The Neumann gap of a polyomino of 19 squares

· · A B C · ·
· · · · D E ·
· · F · G H I
J K L M N · ·
· · · O · · ·
· P Q R S · ·

With ∂ψ/∂n = 0 on the boundary of these 19 unit squares, the continuum −∇² has λ₁ = 0. Bound λ₂. Where is its eigenfunction steepest?

Bounds are rounded outwards (lower ones down, upper ones up). Widths come from the printed bounds.

Let m be the mean of ψ on a square. Over adjacent pairs, Σ(m − m′)² ≤ ∫|∇ψ|², and the variance within the squares is at most ∫|∇ψ|²/π². Adding the variances between and within them gives 1/λ₂ ≤ 1/a + 1/π², where a is the gap of the squares' graph Laplacian.

Dropping EH leaves a tree. Join every pair of squares by its path. By Cauchy–Schwarz, 19/a is at most the largest total length of the paths through one link.

link | smaller side | sizes | each side's summed distances to it | total length
MN | ABCDEGHIN | 9, 10 | 23, 21 | 9×10 + 10×23 + 9×21 = 509
GN | ABCDEGHI | 8, 11 | 15, 31 | 8×11 + 11×15 + 8×31 = 501
DG | ABCDE | 5, 14 | 7, 45 | 5×14 + 14×7 + 5×45 = 393
MO | OPQRS | 5, 14 | 8, 40 | 5×14 + 14×8 + 5×40 = 382
OR | PQRS | 4, 15 | 4, 54 | 4×15 + 15×4 + 4×54 = 336
LM | FJKL | 4, 15 | 4, 45 | 4×15 + 15×4 + 4×45 = 300
CD | ABC | 3, 16 | 3, 60 | 3×16 + 16×3 + 3×60 = 276
BC | AB | 2, 17 | 1, 76 | 2×17 + 17×1 + 2×76 = 203
QR | PQ | 2, 17 | 1, 70 | 2×17 + 17×1 + 2×70 = 191
KL | JK | 2, 17 | 1, 61 | 2×17 + 17×1 + 2×61 = 173
GH | HI | 2, 17 | 1, 54 | 2×17 + 17×1 + 2×54 = 159
AB | A | 1, 18 | 0, 93 | 18 + 93 = 111
PQ | P | 1, 18 | 0, 87 | 18 + 87 = 105
JK | J | 1, 18 | 0, 78 | 18 + 78 = 96
RS | S | 1, 18 | 0, 72 | 18 + 72 = 90
HI | I | 1, 18 | 0, 71 | 18 + 71 = 89
DE | E | 1, 18 | 0, 65 | 18 + 65 = 83
FL | F | 1, 18 | 0, 63 | 18 + 63 = 81

So a ≥ 19/509 and λ₂ ≥ 0.0371. The full Laplacian has the diagonal (1, 2, 2, 3, 2, 1, 3, 3, 1, 1, 2, 3, 3, 2, 2, 1, 2, 3, 1). With 0.0634 taken off it, the pivots are 0.937, 0.869, 0.786, 1.66, 1.34, 0.937, 2.07, 1.17, 0.082, 0.937, 0.869, 0.718, 1.54, −4.02, 1.39, 0.937, 0.869, 1.07, 0.00023. Only N's is negative, so a > 0.0634 and λ₂ ≥ 0.0629. From above, try a bilinear ψ with these corner values:

  ·   ·  21  20  18  17   ·   ·
  ·   ·  21  20  16  14  12   ·
  ·   ·  −9 −10  10  11  11  12
−12 −12 −10  −8   1   6  11  12
−12 −12 −10  −8  −4   1   ·   ·
  · −16 −15 −12 −12 −13   ·   ·
  · −16 −15 −14 −13 −13   ·   ·

Summed from A to S, ∫|∇ψ|² = (6 + 64 + 52 + 132 + 34 + 12 + 364 + 100 + 6 + 0 + 24 + 24 + 316 + 300 + 256 + 6 + 34 + 16 + 4)/6 = 875/3, ∫ψ² = (15132 + 12352 + 9532 + 5916 + 5200 + 3084 + 1942 + 3466 + 4764 + 5184 + 4368 + 2928 + 964 + 186 + 3040 + 8652 + 7072 + 5860 + 5854)/36 = 26374/9 and ∫ψ = −3/4. Without its mean, ψ gives λ₂ ≤ 0.0996. On triangles of diameter h, Crouzeix–Raviart elements with Liu's correction, and conforming linear ones, give these lower and upper bounds:

h | edges | lower | upper | width/upper | time
1 | 133 | 0.073 | 0.102 | 28% | 10 ms
1/2 | 494 | 0.0803 | 0.0915 | 12% | 20 ms
1/4 | 1900 | 0.0833 | 0.0878 | 5.1% | 50 ms
1/8 | 7448 | 0.0846 | 0.0864 | 2.1% | 0.3 s (also bounding λ₃ to λ₆)

As the last mesh also gives λ₃ ≥ 0.169, the level is simple. An accurate trial state spends these percentages of its kinetic energy in each square, uncertified (rounding makes the sum 98%):

 ·  · <1  3  3  ·  ·
 ·  ·  ·  ·  8  1  ·
 ·  · <1  · 20  4 <1
<1  1  2 18 20  ·  ·
 ·  ·  · 13  ·  ·  ·
 · <1  2  3 <1  ·  ·

G, M and N take 58% of it, on 16% of the area.